Five protons and ten neutrons in the 0h11/2 shell with a Gaussian force: bounds on the lowest I = 3/2, T = 5/2 level

Five protons and ten neutrons occupy one j = 11/2 orbit, a finite basis of 24 states. In MeV,
H = −2 n₀ − 1.5 n₁ − 1.5 n₂ − 1.33 n₃ − 0.92 n₄ − 1.12 n₅ − 0.56 n₆ − 1.04 n₇ − 0.36 n₈ − 1.21 n₉ − 0.25 n₁₀ − 2.74 n₁₁,
where n_J counts the pairs of angular momentum J = 0, …, 11 (isospin 1 for even J, 0 for odd). The pair energies come, scaled and rounded, from an attraction ∝ exp(−r²/μ²) that acts only in even partial waves, with μ = 1.5 in units of the oscillator length. Bound E, the lowest of the 65 levels with total spin I = 3/2 and isospin T = 5/2.

Bounds are rounded outwards (lower ones down, upper ones up), and the certificate's collected terms down. Gaps and percentages come from the printed numbers.

⟨H⟩ depends only on the mean n_J ≥ 0, so minimizing it under any conditions that every state obeys bounds E from below. There are 15·14/2 = 105 pairs, so E ≥ 105·(−2.74) = −287.7. Written as a sum over pairs, T² fixes Y = n₀ + n₂ + n₄ + n₆ + n₈ + n₁₀ at T(T + 1)/2 + 3·15·13/8 = 155/2. Likewise I² fixes X = 2 n₁ + 6 n₂ + 12 n₃ + 20 n₄ + 30 n₅ + 42 n₆ + 56 n₇ + 72 n₈ + 90 n₉ + 110 n₁₀ + 132 n₁₁ at I(I + 1) + 15·13·j(j + 1) = 15/4 + 27885/4 = 6975. These sum rules give −177.14, at n₀ = 518/11, n₁₀ = 669/22 and n₁₁ = 55/2.

The square of the rank-k multipole operator (k = 2, …, 11) can't be negative. Recoupled into pairs, it is G_k = 15 + 2 Σ R_k(J) n_J ≥ 0, with R_k(J) = −12(−1)^J{11/2 11/2 J; 11/2 11/2 k} (a 6j symbol). The isovector one (k ≥ 1) is G′_k = 45 + 2 (Σ_(J even) − 3 Σ_(J odd)) R_k(J) n_J ≥ 0. The nine holes form pairs too. In a channel of w = 2J + 1 (singlet) or 3(2J + 1) (triplet) states, reordering the operators counts h_J = n_J + w(1 − 2·15/24) ≥ 0 of them, so n₀ ≥ 3/4, n₁ ≥ 3/4, n₂ ≥ 15/4, n₃ ≥ 7/4, n₄ ≥ 27/4, n₅ ≥ 11/4, n₆ ≥ 39/4, n₇ ≥ 15/4, n₈ ≥ 51/4, n₉ ≥ 19/4, n₁₀ ≥ 63/4 and n₁₁ ≥ 23/4. The SO(5) quasi-spin Casimir gives n₀ = [(15 − v)(15 − v)/4 + t(t + 1) − 35/4]/12 at seniority v and reduced isospin t. State counting allows (v, t) = (3, 3/2), (3, 1/2), (5, 5/2), (5, 3/2) and (5, 1/2), with n₀ = 31/12, 7/3, 25/12, 5/3 and 17/12, and two more, down to 11/12, so 11/12 ≤ n₀ ≤ 31/12.

Of these 35 inequalities the minimum violates 21. Each step imposes the violated one that raises the bound most. Only the closest runners-up are named, and bounds come from the unrounded minima.
1. G₁₁ = 15 − (1352078 n₀ − 1144066 n₁ + 817190 n₂ − 490314 n₃ + 245157 n₄ − 100947 n₅ + 33649 n₆ − 8855 n₇ + 1771 n₈ − 253 n₉ + 23 n₁₀ − n₁₁)/676039 is −79.2 there. Imposing G₁₁ ≥ 0 gives E ≥ −128.15, at n₄ ≈ 37.77, n₆ ≈ 26.19, n₁₀ ≈ 13.54 and n₁₁ = 55/2. In its place, G′₃ (which was −135) would give −134.98, G′₁ (which was −156) would give −141.65 and G′₁₁ (which was −49) would give −147.83.
2. G′₂ = 45 + (10010 n₀ − 27510 n₁ + 7562 n₂ − 15990 n₃ + 2690 n₄ + 210 n₅ − 2590 n₆ + 13314 n₇ − 5110 n₈ + 12090 n₉ − 550 n₁₀ − 18150 n₁₁)/5005 is −49.5 there. Imposing G′₂ ≥ 0 gives E ≥ −118.05, at n₁ ≈ 2.22, n₄ ≈ 51.73, n₉ ≈ 5.61, n₁₀ ≈ 25.77 and n₁₁ ≈ 19.67. In its place, n₉ ≥ 19/4 would give −120.11, G′₁ (which was −156) would give −120.39 and n₇ ≥ 15/4 would give −120.70.
3. G₁₀ = 15 + (58786 n₀ − 31654 n₁ − 3230 n₂ + 25194 n₃ − 28101 n₄ + 19551 n₅ − 9709 n₆ + 3535 n₇ − 931 n₈ + 169 n₉ − 19 n₁₀ + n₁₁)/29393 is −36.8 there. Imposing G₁₀ ≥ 0 gives E ≥ −109.42, at n₀ ≈ 10.74, n₁ ≈ 9.68, n₄ ≈ 27.28, n₉ ≈ 6.79, n₁₀ ≈ 39.48 and n₁₁ ≈ 11.03. In its place, G₄ (which was −43) would give −109.76.
4. Imposing n₈ ≥ 51/4 gives E ≥ −106.83, at n₀ ≈ 9.17, n₁ ≈ 7.56, n₄ ≈ 25.97, n₈ = 51/4, n₉ ≈ 8.74, n₁₀ ≈ 29.61 and n₁₁ ≈ 11.20. In its place, G′₄ (which was −51) would give −107.07.
5. Imposing n₀ ≤ 31/12 gives E ≥ −105.08, at n₀ = 31/12, n₁ ≈ 10.19, n₂ ≈ 20.31, n₄ ≈ 6.89, n₈ = 51/4, n₉ ≈ 8.46, n₁₀ ≈ 34.97 and n₁₁ ≈ 8.86. In its place, G₇ (which was −31) would give −105.49.
6. Imposing n₅ ≥ 11/4 gives E ≥ −104.10, at n₀ = 31/12, n₁ ≈ 8.39, n₂ ≈ 16.82, n₄ ≈ 11.22, n₅ = 11/4, n₈ = 51/4, n₉ ≈ 6.70, n₁₀ ≈ 34.12 and n₁₁ ≈ 9.67. In its place, G₃ (which was −58) would give −104.60.
7. G₃ = 15 − (6006 n₀ + 4998 n₁ + 3198 n₂ + 1006 n₃ − 1058 n₄ − 2450 n₅ − 2730 n₆ − 1722 n₇ + 294 n₈ + 2358 n₉ + 2574 n₁₀ − 2178 n₁₁)/3003 is −44.6 there. Imposing G₃ ≥ 0 gives E ≥ −103.72, at n₀ = 31/12, n₁ ≈ 3.61, n₂ ≈ 9.52, n₄ ≈ 10.54, n₅ = 11/4, n₆ ≈ 20.02, n₈ = 51/4, n₉ ≈ 8.60, n₁₀ ≈ 22.09 and n₁₁ ≈ 12.54. In its place, n₃ ≥ 7/4 would give −103.74.
8. G′₁ = 45 − (286 n₀ − 834 n₁ + 262 n₂ − 714 n₃ + 206 n₄ − 498 n₅ + 118 n₆ − 186 n₇ − 2 n₈ + 222 n₉ − 154 n₁₀ + 726 n₁₁)/143 is −31.7 there. Imposing G′₁ ≥ 0 gives E ≥ −103.08, at n₀ = 31/12, n₁ ≈ 3.27, n₂ ≈ 8.47, n₃ ≈ 1.30, n₄ ≈ 16.78, n₅ = 11/4, n₆ ≈ 9.20, n₇ ≈ 7.00, n₈ = 51/4, n₁₀ ≈ 27.72 and n₁₁ ≈ 13.17. In its place, n₃ ≥ 7/4 would give −103.45.
9. Imposing n₉ ≥ 19/4 gives E ≥ −100.96, at n₀ = 31/12, n₂ ≈ 5.10, n₃ ≈ 5.87, n₄ ≈ 22.86, n₅ ≈ 4.82, n₆ ≈ 6.30, n₈ = 51/4, n₉ = 19/4, n₁₀ ≈ 27.90 and n₁₁ ≈ 12.07. In its place, G′₃ (which was −9.7) would give −101.90.
10. Imposing n₇ ≥ 15/4 gives E ≥ −99.55, at n₀ = 31/12, n₁ ≈ 2.68, n₂ ≈ 12.26, n₃ ≈ 2.34, n₄ ≈ 1.37, n₅ = 11/4, n₆ ≈ 23.80, n₇ = 15/4, n₈ = 51/4, n₉ = 19/4, n₁₀ ≈ 24.74 and n₁₁ ≈ 11.23. In its place, G₄ (which was −15) would give −100.67.
11. G₅ = 15 − (14586 n₀ + 8466 n₁ − 102 n₂ − 5950 n₃ − 5695 n₄ − 307 n₅ + 4953 n₆ + 4269 n₇ − 2445 n₈ − 5625 n₉ + 4851 n₁₀ − 1089 n₁₁)/7293 is −15.2 there. Imposing G₅ ≥ 0 gives E ≥ −99.16, at n₀ = 31/12, n₁ ≈ 1.59, n₂ ≈ 8.60, n₃ ≈ 3.52, n₄ ≈ 12.00, n₅ = 11/4, n₆ ≈ 15.33, n₇ = 15/4, n₈ = 51/4, n₉ = 19/4, n₁₀ ≈ 26.24 and n₁₁ ≈ 11.14. In its place, n₄ ≥ 27/4 would give −99.35.
Now all 35 hold, and G′₂ and G₁₀ are no longer tight. For a certificate, subtract the conditions with rounded multipliers, collect terms, and give all 105 pairs the lowest coefficient:
H ≥ H − 0.074321 G₁₁ − 0.091058 h₈ − 0.0964 (31/12 − n₀) − 0.23156 h₅ − 0.24395 G₃ − 0.21583 G′₁ − 1.3233 h₉ − 0.74308 h₇ − 0.025657 G₅ − 1.6743 (Y − 155/2) − 0.0047982 (X − 6975)
≥ 158.97539 − 2.45839 n₀ − 2.45833 n₁ − 2.45839 n₂ − 2.45834 n₃ − 2.45838 n₄ − 2.45835 n₅ − 2.45838 n₆ − 2.45836 n₇ − 2.45838 n₈ − 2.45834 n₉ − 2.45837 n₁₀ − 2.45838 n₁₁
≥ 158.97539 − 105·2.45839 ≥ −99.16.
Leaving out one group at a time, the linear program falls to −102.87 without the odd-rank G_k, to −102.29 without the G′_k, to −101.97 without the hole pairs and to −99.26 without seniority, and can spare the even-rank G_k.

Trial states in this sector bound E from above. One of greatest G₂, with n_J ≈ 1.46, 1.23, 7.67, 3.03, 11.84, 3.76, 14.60, 4.56, 17.57, 5.75, 24.36, 9.16, gives E ≤ −92.80. The best I = 3/2, T = 5/2 vector in 2,585 determinants (2 s), with n_J ≈ 1.57, 1.23, 7.50, 2.99, 11.80, 3.78, 14.71, 4.61, 17.67, 5.68, 24.25, 9.21, gives E ≤ −92.86. The best vector's excess of 6.30 MeV over −99.16 comes from the certificate's terms (multiplier times value in the unrounded state), led by 0.21583·11.0 for G′₁ (38%), 1.3233·0.929 for h₉ (20%), 0.24395·3.79 for G₃ (15%), 0.74308·0.859 for h₇ (10%) and 0.091058·4.92 for h₈ (7%).

For O of the form a†a†a† (T1) or a†a†a (T2), the three-body terms of O†O + OO† ≥ 0 cancel, which leaves 61 matrix conditions on the n_J, of size ≤ 12. Step 11 violates 20, above all T2 at rank 5/2 and isospin 1/2. That one implies −26 n₀ − 18 n₁ + 3 n₂ + 16 n₃ + 13 n₄ + 9 n₅ − 2 n₆ + 4 n₇ + 51 n₈ + 17 n₉ − 49 n₁₀ + 20 n₁₁ ≥ 0, where step 11 has −181, and this cut alone gives −98.92. With all 61, a minimum (uncertified) has n_J ≈ 2.05, 1.32, 8.42, 3.28, 11.32, 3.70, 14.38, 3.79, 16.53, 5.33, 24.80, 10.08.
conditions | E ≥ | gap | time
sum rules | −177.14 | 1669% | <1 ms
linear program | −99.16 | 125% | 8 ms
+ T1 | −98.88 | 119% | 40 ms
+ T2 | −95.85 | 59% | 90 ms
Gaps to the upper bound are shares of the 5.05 MeV of binding below −87.81, the mean energy of all T = 5/2 states. So −95.85 ≤ E ≤ −92.86 MeV, with the lower bound from the T2 row, whose own certificate isn't printed.

Nearby spins have these numbers of levels, two lower bounds and upper bound.
I | levels | linear program | + T1, T2 | E ≤
1/2 | 33 | −99.15 | −95.87 | −92.49
3/2 | 65 | −99.16 | −95.85 | −92.86
5/2 | 94 | −99.13 | −95.82 | −93.23
7/2 | 120 | −99.10 | −95.77 | −93.31
9/2 | 140 | −99.06 | −95.70 | −93.32
11/2 | 157 | −99.08 | −95.62 | −93.22
13/2 | 166 | −98.94 | −95.53 | −92.97
15/2 | 173 | −98.87 | −95.42 | −92.90
The lowest T = 5/2 level lies at or below −93.32. Run on all 28 possible spins, listed or not, the linear program excludes none. Adding T1 and T2 leaves I ≤ 33/2, the least bound among the rest being −93.29 at I = 35/2.